Weighted clusters for the spin-1/2 ring-exchange model on the J₁–J₂ diamond lattice, J = (1, 0.3), K = 0.1

Spins 1/2 sit on the infinite J₁–J₂ diamond lattice. Its 3D cell has two sites (A1, A2), and A2(1,0,0) is A2 shifted by (1,0,0) cells. Each cell's 16 bonds form two symmetry classes:
class 1, J₁ = 1: A1–A2, A1–A2(1,0,0), A1–A2(0,1,0), A1–A2(0,0,−1) (first neighbours, making a connected net)
class 2, J₂ = 0.3: A1–A1(1,0,0), A1–A1(0,1,0), A1–A1(0,0,1), A1–A1(1,−1,0), A1–A1(1,0,1), A1–A1(0,1,1), A2–A2(1,0,0), A2–A2(0,1,0), A2–A2(0,0,1), A2–A2(1,−1,0), A2–A2(1,0,1), A2–A2(0,1,1) (second neighbours, making separate nets)
H = Σ J Sᵢ·Sⱼ + K Σ R counts each bond once, with K = 0.1 and ħ = 1. Each cell has a term R on the rings A1–A1(0,0,1)–A1(1,−1,1)–A1(1,−1,0), A1–A1(0,1,0)–A1(1,1,1)–A1(1,0,1), A1–A1(0,1,1)–A1(1,1,1)–A1(1,0,0), A2–A2(0,0,1)–A2(1,−1,1)–A2(1,−1,0), A2–A2(0,1,0)–A2(1,1,1)–A2(1,0,1) and A2–A2(0,1,1)–A2(1,1,1)–A2(1,0,0). It is the cyclic permutation of the four spins plus its inverse. Bound the ground-state energy per site, e.

Bounds are rounded outwards (lower ones down, upper ones up), and a tiny safety margin can shift even round values. Unless stated otherwise, gaps and percentages come from the printed numbers.

Let c₁, c₂ be the means of ⟨S·S⟩ over each class and r that of ⟨R⟩ over the rings. Then e = 2c₁ + 1.8 c₂ + 0.3 r. One bond has S·S = −3/4, 1/4 at total spin 0, 1, with levels −0.75, 0.25 in class 1; −0.225, 0.075 in class 2. R lies between −2 and 2. Term by term, e ≥ −2 × 0.75 − 6 × 0.225 − 3 × 0.2 = −3.4500.

Any state bounds e from above. These repeat a unit along the given cell vectors, perhaps with commuting or disjoint gates on top, so that interval arithmetic can evaluate them on the infinite lattice.
optimized unit | repeated by | e ≤
eight unentangled spins | (1,0,2) (1,0,0) (1,−2,0) | −0.35 + 10⁻⁶
one 16-site cluster | (2,0,0) (1,0,2) (1,−2,0) | −0.4315
one 16-site cluster joined by four 4-site gates | (2,0,0) (1,0,2) (1,−2,0) | −0.4518

For Anderson's cluster bound, spread one cell's total couplings, 4 for c₁, 3.6 for c₂ and 0.6 for r, over the matching terms in a cluster, to make an operator W. Averaged over its symmetry copies, ⟨W⟩ = 2e in the ground state, so e ≥ λ/2 for its lowest eigenvalue λ. The weights can be tuned, and other terms added with weights that cancel over equivalent places, since neither changes that average. These are five of 38 clusters tried with tuned weights, each the best trade-off of bound and simplicity in its size range, except III, picked as a weaker contrast:
I, a tetrahedron with four of its 34 neighbours: A1, A2, A1(0,−1,0), A1(0,0,1), A1(−1,0,0), A1(1,−1,0), A1(1,0,1), A1(1,−1,1)
II, a triangle with six of its 30 neighbours and one further site: A1, A2, A1(0,0,1), A2(1,0,0), A2(0,1,0), A2(1,0,1), A2(0,1,1), A2(1,1,1), A2(0,0,1), A2(0,0,−1)
III, a class-2 tetrahedron with six of its 34 neighbours: A1, A1(1,0,0), A1(0,1,0), A1(0,0,−1), A2(1,0,0), A2(0,1,0), A2(0,0,−1), A2(1,1,0), A2(1,0,−1), A2(0,1,−1)
IV, A1 with twelve of its 16 neighbours: A1, A2(1,0,0), A2(0,1,0), A2(0,0,−1), A1(1,0,0), A1(0,1,0), A1(0,0,−1), A1(1,−1,0), A1(−1,1,0), A1(1,0,1), A1(−1,0,−1), A1(0,1,1), A1(0,−1,−1)
V, a class-2 square with twelve of its 38 neighbours: A1, A1(1,0,0), A1(1,1,1), A1(0,1,1), A2(1,0,0), A2(0,1,0), A2(1,1,0), A2(1,1,1), A2, A2(0,0,−1), A2(2,0,0), A2(1,0,−1), A2(0,1,1), A2(0,2,1), A2(2,1,1), A2(1,2,1)

The table has certified lower bounds on e, with the number of free weights in brackets. The gap is from a row's best bound to the best trial state's energy, relative to 0.5268, that state's depth below the infinite-temperature energy 0.075.
cluster | sites | bonds by class | equal weights | tuned weights | added pair terms | added four-site terms | gap | seconds
I | 8 | 4+15 | −1.3665 | −1.0282 (4) | none free | −0.9620 (12) | 97% | 0.2
II | 10 | 8+19 | −1.2777 | −0.9507 (9) | −0.9401 (12) | −0.9084 (80) | 87% | 1
III | 10 | 12+18 | −1.1107 | −1.1099 (1) | none free | −1.0501 (3) | 114% | 0.2
IV | 13 | 12+27 | −1.0205 | −0.8424 (8) | −0.8399 (10) | −0.8121 (125) | 68% | 25
V | 16 | 16+34 | −0.9776 | −0.8031 (8) | −0.7964 (12) | not run | 65% | 24
On V, tuned weights close 33% of the gap from −0.9776 and added pair terms 1.3%. The 8 sites of I beat the 10 of III by 0.0881.

Number the sites of V from 1 to 16. Each row's terms share its weight evenly.
for | terms | equal weight | mean in a ground state of that W | tuned weight
c₁ | 1–5, 1–6, 2–5, 2–7, 3–7, 3–8, 4–6, 4–8 | 2 | −0.110 | 2.612
c₁ | 1–9, 1–10, 2–11, 2–12, 3–15, 3–16, 4–13, 4–14 | 2 | −0.264 | 1.388
c₂ | 1–2, 1–4, 2–3, 3–4 | 36/85 | −0.155 | 0.286
c₂ | 5–6, 5–7, 6–8, 7–8 | 36/85 | −0.119 | 1.652
c₂ | 5–8, 6–7 | 18/85 | −0.055 | −0.396
c₂ | 5–9, 5–11, 6–10, 6–14, 7–12, 7–16, 8–13, 8–15 | 72/85 | −0.133 | 0.21
c₂ | 5–10, 5–12, 6–9, 6–13, 7–11, 7–15, 8–14, 8–16 | 72/85 | −0.020 | 2.098
c₂ | 9–10, 11–12, 13–14, 15–16 | 36/85 | 0.042 | 0.361
c₂ | 9–13, 10–12, 11–15, 14–16 | 36/85 | −0.417 | −0.611
r | 1–4–3–2 | 0.12 | −0.929 | 0.08
r | 5–8–15–11, 6–14–16–7, 9–13–8–5, 10–6–7–12 | 0.48 | −1.415 | 0.52
Equal weights let c₂ be −0.417 on 9–13 but 0.042 on the equivalent 9–10. Tuning gives these two terms the weights −0.15 and 0.090, and both means become −0.095 in a mixture of the tuned W's lowest states. For total Sᶻ = 0, 1, 2, 3, 4, W's lowest levels are −1.6064, −1.6064, −1.6064, −1.5490, −1.3269, and no other sector goes below the least of them. With these rounded weights, interval Cholesky factorization proves W ≥ −1.6064, so e ≥ −0.8032. The table's −0.8031 comes from a separate certificate, with the weights tuned to seven decimals.

That optimum still tells apart operators that the lattice makes equivalent. Added terms equalize the sets (a), (b) and (c) in turn, each the best of up to four tried, using three of the four further free weights.
set | added terms | mean just before its turn | weight
(a) | S·S on 1–3, 2–4 | −0.172 | −0.25
(a) | S·S on 5–13, 5–15, 6–12, 6–16, 7–10, 7–14, 8–9, 8–11 | −0.072 | 0.25
(b) | S·S on 5–14, 5–16, 6–11, 6–15, 7–9, 7–13, 8–10, 8–12 | 0.066 | 0.08
(b) | S·S on 9–12, 9–14, 10–11, 10–13, 11–16, 12–15, 13–16, 14–15 | 0.031 | −0.08
(c) | S·S on 9–15, 10–16, 11–13, 12–14 | 0.010 | −0.06
(c) | S·S on 9–16, 10–15, 11–14, 12–13 | 0.043 | 0.06
The eleven earlier weights are now 2.59, 1.41, −0.65, 1.78, −0.11, 0.6, 2.06, 0.34, −0.42, 0.15, 0.45. With this rounding, W ≥ −1.5935, so e ≥ −0.7968, a gain of 0.0064. With unrounded weights, the three steps bring 81%, 12% and 7% of the gain. The table's −0.7964 comes from a separate certificate, with all twelve free weights tuned to seven decimals.

The best lower bound is the table's entry for V with added pair terms, whose certificate isn't printed. So −0.7964 ≤ e ≤ −0.4518, which is 0.1018 to 0.4464 below the unentangled state's −0.35.
uncertified mean | optimum of cluster V | best trial state | difference × coefficient in e
c₁ | −0.1567 | −0.1826 | −0.0518
c₂ | −0.0906 | −0.0074 | 0.1498
r | −1.0665 | −0.2449 | 0.2465
The last column adds up to 0.3445, which differs from cluster V's gap of 0.3446 owing to rounding.

Retuning cluster IV, without added terms, at other values of K gives these bounds, beside its uncertified means:
K | e ≥ | c₁ | c₂ | r
−0.5 | −3.1876 | −0.33 | 0.24 | 1.97
−0.3 | −2.0130 | −0.34 | 0.22 | 1.93
−0.1 | −0.9367 | −0.24 | −0.01 | 1.46
0.3 | −1.5699 | −0.14 | −0.09 | −1.25
0.5 | −2.3276 | −0.12 | −0.09 | −1.27
0.9 | −3.8717 | −0.10 | −0.10 | −1.30
Used as a trial state at another K, the original ground state has energy e + (3r)(K − 0.1), which can't be below that row's bound. Since e ≤ −0.4518, K = 0.9 gives r ≥ (−3.8717 + 0.4518)/2.4 ≥ −1.425 and K = −0.1 gives r ≤ (−0.9367 + 0.4518)/(−0.6) ≤ 0.809.